Random isotopes in a harmonic nbo net: the zero-point energy

Atoms of mass 1 on the infinite nbo net (the face and edge centres of a cubic lattice, with square-planar bonds) have one displacement x each. A site has 4 neighbours. A bond costs ½K(x_i − x_j)², with K = 1. Independently, with probability 1/4, each atom has its mass multiplied by 3.
Bound the quantum ground-state energy per atom, e, with ħ = 1.

Bounds and ranges, including those in percent, are rounded outwards (lower ends down, upper ends up). Gaps and other percentages come from the printed bounds.

Let ξ = 1 or 1/3 be the factor on an atom's inverse mass, so that ξ_k = ⟨ξᵏ⟩ = 5/6, 7/9, 41/54, 61/81, 365/486. With D the force-constant matrix in mass-weighted coordinates, e = ½ tr √D per atom. This is 0.96191 to 0.96196 if every ξ = 1, and 0.55536 to 0.55539 if every ξ = 1/3. It is jointly concave in the ξ's and, as a trace norm, jointly convex in their square roots. By Jensen's inequality, the uniform crystal with ξ = 5/6 gives e ≤ 0.8782, and that with ξ = 0.7998 ≤ ⟨√ξ⟩² gives e ≥ 0.8602. The latter is also the energy of two pure domains, up to rounding.

At most μ₀ = 1 mode per atom can have ω > 0. The moments μ_k = tr Dᵏ per atom are sums over closed walks on the atoms. Staying has the weight 4/m, and stepping along a bond −K/m. Using one atom j times brings a factor ξ_j:
μ₁ = 4ξ₁ = 10/3
μ₂ = 16ξ₂ + 4ξ₁² = 137/9
μ₃ = 64ξ₃ + 48ξ₁ξ₂ = 2152/27
μ₄ = 256ξ₄ + 256ξ₁ξ₃ + 132ξ₂² + 24ξ₁²ξ₂ = 36254/81
μ₅ = 1024ξ₅ + 1280ξ₁ξ₄ + 1360ξ₂ξ₃ + 240ξ₁²ξ₃ + 240ξ₁ξ₂² = 637390/243

Now 2e sums ω over the modes, and μ_k sums ω²ᵏ. By Hölder's inequality, e ≤ ½√(μ₀μ₁) ≤ 0.9129 and e ≥ ½√(μ₁³/μ₂) ≥ 0.7799. Polynomials that are nonnegative for ω ≥ 0 and have no odd power beyond ω, summed over the modes, do better:
(ω − 1.5)²(ω − 2.5)²(ω² + 8ω + 19.75) = ω⁶ − 20.75ω⁴ + 238.1875ω² − 480ω + 277.734375 ≥ 0, so 960e ≤ 277.734375μ₀ + 238.1875μ₁ − 20.75μ₂ + μ₃, or e ≤ 0.8704.
ω(ω − 1.5)²(ω − 2.5)²(316ω³ + 2528ω² + 7201ω + 7680) = 316ω⁸ − 5597ω⁶ + 36387.25ω⁴ − 129135.9375ω² + 108000ω ≥ 0, so 216000e ≥ 129135.9375μ₁ − 36387.25μ₂ + 5597μ₃ − 316μ₄, or e ≥ 0.8390.

Such polynomials with n double roots need the moments up to μ_2n, and the best roots are Gauss nodes. The moments are exact, from an expansion in the fluctuations of ξ with the listed number of terms.
n | μ_2n/μ_(2n−1) | terms | e ≥ | e ≤ | gap/upper bound | seconds from n − 1 to n
2 | 5.62 | 112 | 0.8397 | 0.8678 | 3.2% | 0.002
3 | 6.04 | 732 | 0.8539 | 0.8630 | 1.1% | 0.004
4 | 6.28 | 4484 | 0.8582 | 0.8619 | 0.43% | 0.01
5 | 6.45 | 26660 | 0.85983 | 0.86155 | 0.20% | 0.06
6 | 6.58 | 156692 | 0.86046 | 0.86140 | 0.11% | 0.4
7 | 6.68 | 911672 | 0.86076 | 0.86133 | 0.066% | 3
In all, 0.86076 ≤ e ≤ 0.86133.

The random mixture lies 0.05% to 0.13% above two pure domains, so zero-point motion strictly favours demixing. At other probabilities, with n = 6 or the domains for the lower bound:
probability | μ₁ | μ₂ | e ≥ | e ≤ | excess over domains
0.1 | 56/15 | 4064/225 | 0.92125 (domains) | 0.92188 | at most 0.068%
0.5 | 8/3 | 32/3 | 0.75892 | 0.76008 | 0.03% to 0.20%
0.75 | 2 | 19/3 | 0.65699 (domains) | 0.65814 | at most 0.18%
0.9 | 1.6 | 3.84 | 0.59601 (domains) | 0.59668 | at most 0.12%